Quantum Max Cut on a graph with 7 vertices and 16 edges

On 7 qubits, hᵢⱼ = (1 − SWAPᵢⱼ)/2 projects on a singlet. Bound the top eigenvalue λ of Σ hᵢⱼ over the 16 edges 1–2, 1–5, 1–6, 1–7, 2–3, 2–4, 2–6, 2–7, 3–4, 3–5, 3–6, 4–5, 4–7, 5–6, 5–7, 6–7.

Bounds are rounded outwards (lower ones down, upper ones up). Percentages come from the printed bounds, and the share of λ that the matching achieves is rounded down.

Any state's score bounds λ from below. A maximum cut, {1,3,4,7} | {2,5,6}, misses 1–7, 2–6, 3–4, 4–7, 5–6, and scores 11/2 as a product state. Singlets on the matching 1–7, 2–4, 3–5 leave 1/4 on the other edges, and score 3 + 13/4 = 6.25.

From above, a star of d edges has Σh ≤ (d+1)/2, so the positive parts of 2⟨h⟩ − 1 form a fractional matching. Its dual, yᵢ + yⱼ ≥ 1 with y = 1/2 on every vertex, gives λ ≤ (16 + 3.5)/2 = 9.75.

Squares of Hermitian operators are nonnegative, and expand by h² = h and {hᵢⱼ, hᵢₖ} = (hᵢⱼ + hᵢₖ − hⱼₖ)/2. Images are under the 4 symmetries generated by (3 4)(6 7) and (2 5).
  (8 − 4(h₁₂ + h₁₅) − 3(h₁₆ + h₁₇))² = 64 − 28(h₁₂ + h₁₅) − 22.5(h₁₆ + h₁₇) − 8h₂₅ − 6(h₂₆ + h₂₇ + h₅₆ + h₅₇) − 4.5h₆₇, weight 11
  (7 − 3(h₁₂ + h₂₃ + h₂₄ + h₂₆ + h₂₇))² = 49 − 15(h₁₂ + h₂₃ + h₂₄ + h₂₆ + h₂₇) − 4.5(h₁₃ + h₁₄ + h₁₆ + h₁₇ + h₃₄ + h₃₆ + h₃₇ + h₄₆ + h₄₇ + h₆₇), weight 15, 2 images
  (2 − (h₂₃ + h₃₄ + h₃₅ + h₃₆))² = 4 − 1.5(h₂₃ + h₃₄ + h₃₅ + h₃₆) − 0.5(h₂₄ + h₂₅ + h₂₆ + h₄₅ + h₄₆ + h₅₆), weight 163, 2 images
  (8 − 3(h₁₆ + h₂₆ + h₅₆) − 4(h₃₆ + h₆₇))² = 64 − 18(h₁₆ + h₂₆ + h₅₆) − 22(h₃₆ + h₆₇) − 4.5(h₁₂ + h₁₅ + h₂₅) − 6(h₁₃ + h₁₇ + h₂₃ + h₂₇ + h₃₅ + h₅₇) − 8h₃₇, weight 10, 2 images
  (3 − 2(h₂₃ + h₂₆ + h₃₆))² = 9 − 6(h₂₃ + h₂₆ + h₃₆), weight 2, 4 images
The weighted sum is ≥ 0, with constant 11×64 + 2×15×49 + 2×163×4 + 2×10×64 + 4×2×9 = 4830. Dropping non-edges, each coefficient of −h should reach 623:
  1–2, 1–5: 11×28 + 15×15 + 2×10×4.5 = 623
  1–6, 1–7: 11×22.5 + 2×15×4.5 + 10×18 + 10×6 = 622.5, short by 0.5 each
  2–3, 2–4, 3–5, 4–5: 15×15 + 163×1.5 + 163×0.5 + 10×6 + 2×6 = 623
  2–6, 2–7, 5–6, 5–7: 11×6 + 15×15 + 163×0.5 + 10×18 + 10×6 + 2×6 = 624.5
  3–4: 2×15×4.5 + 2×163×1.5 = 624
  3–6, 4–7: 2×15×4.5 + 163×1.5 + 10×22 + 2×2×6 = 623.5
  6–7: 11×4.5 + 2×15×4.5 + 2×10×22 = 624.5
Since h ≤ 1, λ ≤ (4830 + 1)/623 < 7.7545.

Diagonalization certifies 7.30901 ≤ λ ≤ 7.30902. Measured from the lower end, the stars are 33% off and these squares 6.1%. At level k of a hierarchy, a semidefinite program finds the best sum of squares of degree-k polynomials in Paulis or swaps:
  Pauli level 1 (10 moments): λ ≤ 9.5043, 30% off
  swap level 1 (47 moments): λ ≤ 7.5457, 3.2% off
  Pauli level 2 (47 moments): λ ≤ 7.5177, 2.9% off
  swap level 2 (81 moments, 0.3 s): λ ≤ 7.30902, <0.001% off

Uncertified ⟨h⟩ at swap level 1 (in brackets, the top eigenstate), for one edge of each symmetry class: 0.73 (0.67) on 1–2, 0.26 (0.18) on 1–6, 0.46 (0.55) on 2–3, 0.31 (0.37) on 2–6, 0.48 (0.28) on 3–4, 0.64 (0.47) on 3–6, 0.72 (0.72) on 6–7. The relaxation puts 7.842 on the 21 pairs within {1…7}, where a total spin ≥ 1/2 allows (7 − 1)(7 + 3)/8 = 7.5. That constraint alone gives 7.30902, closing over 99% of the gap. Summed before rounding, the relaxation puts 4.019 on 2–3, 2–4, 2–6, 2–7, 3–4, 3–6, 4–7, 6–7, whose top eigenvalue is ≈ 4.000. That constraint with its symmetry images gives 7.5443, closing 1% of the gap.

Total spin 7/2 scores 0. For each lower total spin S, the top eigenvalue, and its bound from swap level 1 with ⟨hS²⟩ = S(S+1)⟨h⟩ imposed:
  S = 5/2, irrep [6,1], dimension 7 − 1 = 6: 3.5; bound 3.501
  S = 3/2, irrep [5,2], dimension 21 − 7 = 14: 6; bound 6.001
  S = 1/2, irrep [4,3], dimension 35 − 21 = 14: x/2 ≈ 7.309, where x² − 27x + 181 = 0; bound 7.310
Only S = 1/2 has a bound reaching λ.

By the printed squares alone, the matching achieves 6.25/7.7545 ≥ 80.5% of λ.